Sums of squares for the Kitaev chain in a field

Each cell n ∈ ℤ has two spins ½, with Pauli matrices (Xₙ, Yₙ, Zₙ) and (X′ₙ, Y′ₙ, Z′ₙ), and

H = Σₙ [−XₙX′ₙ − 0.25 Y′ₙYₙ₊₁ − Zₙ − Z′ₙ].

Bound the ground-state energy per cell, e, by writing H as a constant plus squares.

Bounds are rounded outwards (lower ones down, upper ones up), but values after ≈ are rounded to the nearest. Gaps come from the printed numbers.

Term by term, e ≥ −3.25. Anticommuting terms do better: (−X₁X′₁ − 0.25Y′₁Y₂ − Z′₁)² = 2.0625, which leaves −Z₁, so e ≥ −1 − √2.0625 ≥ −2.437.

A square A†A has a nonnegative mean, and a Pauli string's lies in [−1, 1]. Write ≃ for equality once summed over translates.
A = 9 − 8Z′₁ − 4X₁X′₁ has A†A = 161 − 144Z′₁ − 72X₁X′₁.
B = 9 − 8Z₂ − 2Y′₁Y₂ − 4X₂X′₂ has B†B = 165 − 144Z₂ − 36Y′₁Y₂ − 72X₂X′₂ ≃ 165 − 144Z₁ − 72X₁X′₁ − 36Y′₁Y₂.
The summand of H is then ≃ (1/144) A†A + (1/144) B†B − 163/72, so e ≥ −163/72 ≈ −2.2639.

A better choice:
C = 9 − 8Z₂ − Y′₁Y₂ − 4X₂X′₂ has C†C = 162 − 144Z₂ − 18Y′₁Y₂ − 72X₂X′₂ ≃ 162 − 144Z₁ − 72X₁X′₁ − 18Y′₁Y₂.
D = 9 − 8Z′₁ − 4X₁X′₁ − Y′₁Y₂ has D†D = 162 − 144Z′₁ − 72X₁X′₁ − 18Y′₁Y₂.
The summand of H is then ≃ (1/144) C†C + (1/144) D†D − 9/4, so e ≥ −9/4 ≈ −2.2500.

Matrix-product states of bond dimension χ give e ≤ −2.248589 (χ = 2) and −2.248625 (χ = 4 to 32). The best product state found has −2.000000, which puts the correlation energy at about 0.248625. Gaps to −2.248625 below are fractions of that.

A semidefinite program finds the best squares built from all strings, of limited length, in a window of sites (ordered 1, 1′, 2, …), with leftover terms of H bounded by their size:

most factors | most sites spanned | window | strings | e ≥ | gap | time
1 | 1 | 4 | 13 | −2.2535 | 2.0% | 0.01 s
1 | 1 | 12 | 37 | −2.2518 | 1.3% | 0.02 s
2 | 2 | 4 | 40 | −2.25001 | 0.56% | 0.02 s
2 | 2 | 10 | 112 | −2.248627 | 0.00080% | 0.2 s

So −2.248627 ≤ e ≤ −2.248625. The lower bound comes from the row (2, 2, 10), by a separate certificate that is not printed. The row (2, 2, 10) falls from −2.248627 to −2.24894 when the squares may not use Yₙ anywhere, −2.24894 without Y′ₙ, −2.248694 without Xₙ and −2.248694 without X′ₙ. Dropping ZₙX′ₙ, XₙZ′ₙ, YₙZ′ₙ or ZₙY′ₙ alone costs at most 0.000007. Other strings, which it uses no more than these, were not tested.

uncertified mean | best row's optimum | trial state
XₙX′ₙ | 0.443 | 0.443
Y′ₙYₙ₊₁ | 0.100 | 0.100
Zₙ | 0.891 | 0.891
Z′ₙ | 0.891 | 0.891